⁶⁶Ni in the p3/2–f5/2–p1/2–g9/2 shell model with a contact force, spin 2

⁶⁶Ni is modelled as ten neutrons outside an inert ⁵⁶Ni core, in the finite basis of the orbits 1p3/2, 0f5/2, 1p1/2 and 0g9/2 at ε = 0, 0.8, 1.1 and 3.5 MeV. They interact only through the contact force −C b³ δ(r₁ − r₂), for oscillator orbitals of length b, with C = 80 MeV. Bound E, the lowest of the 3,510 levels with spin I = 2 and either parity.

Bounds are rounded outwards (lower ones down, upper ones up). Gaps come from the printed numbers, and each set of other percentages is rounded to sum to 100%, counting any unlisted rest.

Some diagonal elements of the interaction V, in MeV:
p3/2–p3/2, J = 0, 2: −2.88, −0.58
p3/2–f5/2, J = 1…4: 0, −0.19, 0, −0.63
p3/2–p1/2, J = 1, 2: 0, −1.15
f5/2–f5/2, J = 0, 2, 4: −2.92, −0.67, −0.28
f5/2–p1/2, J = 2, 3: −0.66, 0
p1/2–p1/2, J = 0: −1.44
Between J = 0 pairs in p3/2, f5/2, p1/2, g9/2, V ≈ [−2.88, −1.34, −2.04, −1.61; −1.34, −2.92, −0.95, −3.14; −2.04, −0.95, −1.44, −1.14; −1.61, −3.14, −1.14, −3.83].

Average over all determinants of (p3/2)⁴ (f5/2)⁶. Pair counts times means of the unrounded V are 6·(−0.9603) for p3/2–p3/2, 24·(−0.2738) for p3/2–f5/2 and 15·(−0.5837) for f5/2–f5/2. With Σε = 4.8, this centroid, taken without regard to spin, is −16.29.

H is the sum over 45 pairs of V + (ε₁ + ε₂)/9, whose lowest eigenvalues are at least −7.857 (J = 0⁺), −2.436 (J = 0⁺), −2.387 (J = 2⁺), −1.050 (J = 2⁺) and −0.887 (J = 4⁺). So E ≥ 45·(−7.857) ≥ −353.57. By Yang's bound one pair state holds at most 10·14/(2·22) = 35/11 pairs, so filling the multiplets gives E ≥ (35/11)·(−7.857) + (35/11)·(−2.436) + (175/11)·(−2.387) + (175/11)·(−1.050) + (75/11)·(−0.887) ≥ −93.48.

Minimizing ⟨H⟩ over two-body density matrices that obey necessary conditions gives a lower bound. Coupled to good angular momentum, the matrix has 65 entries, with ⟨I²⟩ = 6 (which fixes the spin only on average). D, Q and G require ⟨O†O⟩ ≥ 0 for O = aa, a†a† and a†a, and T1 and T2 require ⟨O†O + OO†⟩ ≥ 0 for a†a†a† and a†a†a, in blocks labelled by the rank and parity of O. Where a row's optimum clearly violates a block not yet imposed, one is named.
conditions | blocks, largest size | E ≥ | gap | violated eigenvalue | time
D | 13, 6 | −230.67 | 4275% | G(1⁺): −7.2 | 30 ms
DQ | 26, 6 | −215.84 | 3972% | G(1⁺): −4.0 | 60 ms
DG | 29, 9 | −27.19 | 122% | Q(0⁺): −0.13 | 90 ms
DQG | 42, 9 | −27.17 | 122% | T2(3/2⁻): −0.083 | 0.1 s
+T1 | 63, 16 | −27.11 | 121% | T2(5/2⁻): −0.045 | 0.2 s
+T2 | 88, 50 | −26.57 | 110% | – | 1 s
From above, diagonalization in the better parity sector (22,385 states, 2 s) gives −21.19. So −26.57 ≤ E ≤ −21.19 MeV, with the lower bound from the +T2 row, whose own certificate isn't printed. Gaps to that upper bound are shares of 4.90 MeV, the trial state's gain below the centroid.

In the trial state, the DQG certificate's squares make up its gap of 5.98 MeV (G 93%, D 7%, Q under 1%). Of its 16 G blocks, these matter most. Listed, from unrounded values, are the lowest eigenvalue at the DQ optimum, the MeV lost if the block is dropped, its squares' value in the trial state, and the main transitions in its leading square.
block | eigenvalue | loss | value | transitions
(1⁺) | −4.00 | 9.4 | 0.95 | 30% f5/2→f5/2, 27% p3/2→p3/2, 18% g9/2→g9/2
(3⁺) | −4.00 | 1.4 | 1.52 | 80% g9/2→g9/2, 11% p3/2→p3/2, 6% f5/2→f5/2
(2⁻) | −2.48 | 0.26 | 0.37 | 79% g9/2→f5/2, 21% f5/2→g9/2
(3⁻) | −1.91 | 0.15 | 0.42 | 55% g9/2→p3/2, 29% g9/2→f5/2, 9% p3/2→g9/2
(4⁻) | −1.91 | 0.093 | 0.73 | 48% g9/2→f5/2, 28% g9/2→p1/2, 9% f5/2→g9/2
(5⁻) | −1.91 | 0.082 | 0.37 | 57% g9/2→f5/2, 13% g9/2→p3/2, 13% f5/2→g9/2
(2⁺) | −4.00 | 0.019 | 0.78 | 41% p1/2→p3/2, 22% p3/2→p1/2, 17% f5/2→p1/2
(5⁺) | −2.13 | 0.012 | 0.30 | 100% g9/2→g9/2

The orbits' occupations (uncertified), and the number of pairs in the fullest J = 0 state:
optimum | p3/2 | f5/2 | p1/2 | g9/2 | pairs
DQ | 2.00 | 3.00 | 1.00 | 4.00 | 27.59
DQG | 3.20 | 3.64 | 1.42 | 1.74 | 2.50
+T1 | 3.23 | 3.66 | 1.41 | 1.70 | 2.50
+T2 | 3.18 | 3.64 | 1.38 | 1.80 | 2.52
diagonalization | 3.35 | 3.74 | 1.40 | 1.51 | 1.44

The lowest level of each of these spins, with the same H, has these two lower bounds and upper bound:
I | DQG | +T2 | E ≤
0 | −27.36 | −26.79 | −26.73
2 | −27.17 | −26.57 | −21.19
4 | −26.70 | −25.88 | −20.10
6 | −25.93 | −24.73 | −18.99
8 | −24.82 | −23.03 | −17.95
10 | −23.38 | −20.72 | −14.16
Above the I = 0 level, I = 2 lies at 0.16 to 5.60, I = 4 lies at 0.85 to 6.69 and I = 6 lies at 2.00 to 7.80 MeV, and I = 8 and 10 lie above it too. A mixture of the I = 0 and 10 trial states has the same ⟨I²⟩ as I = 2 and an energy of at most −26.04, so no further positivity condition could lift that spin's bound above that energy.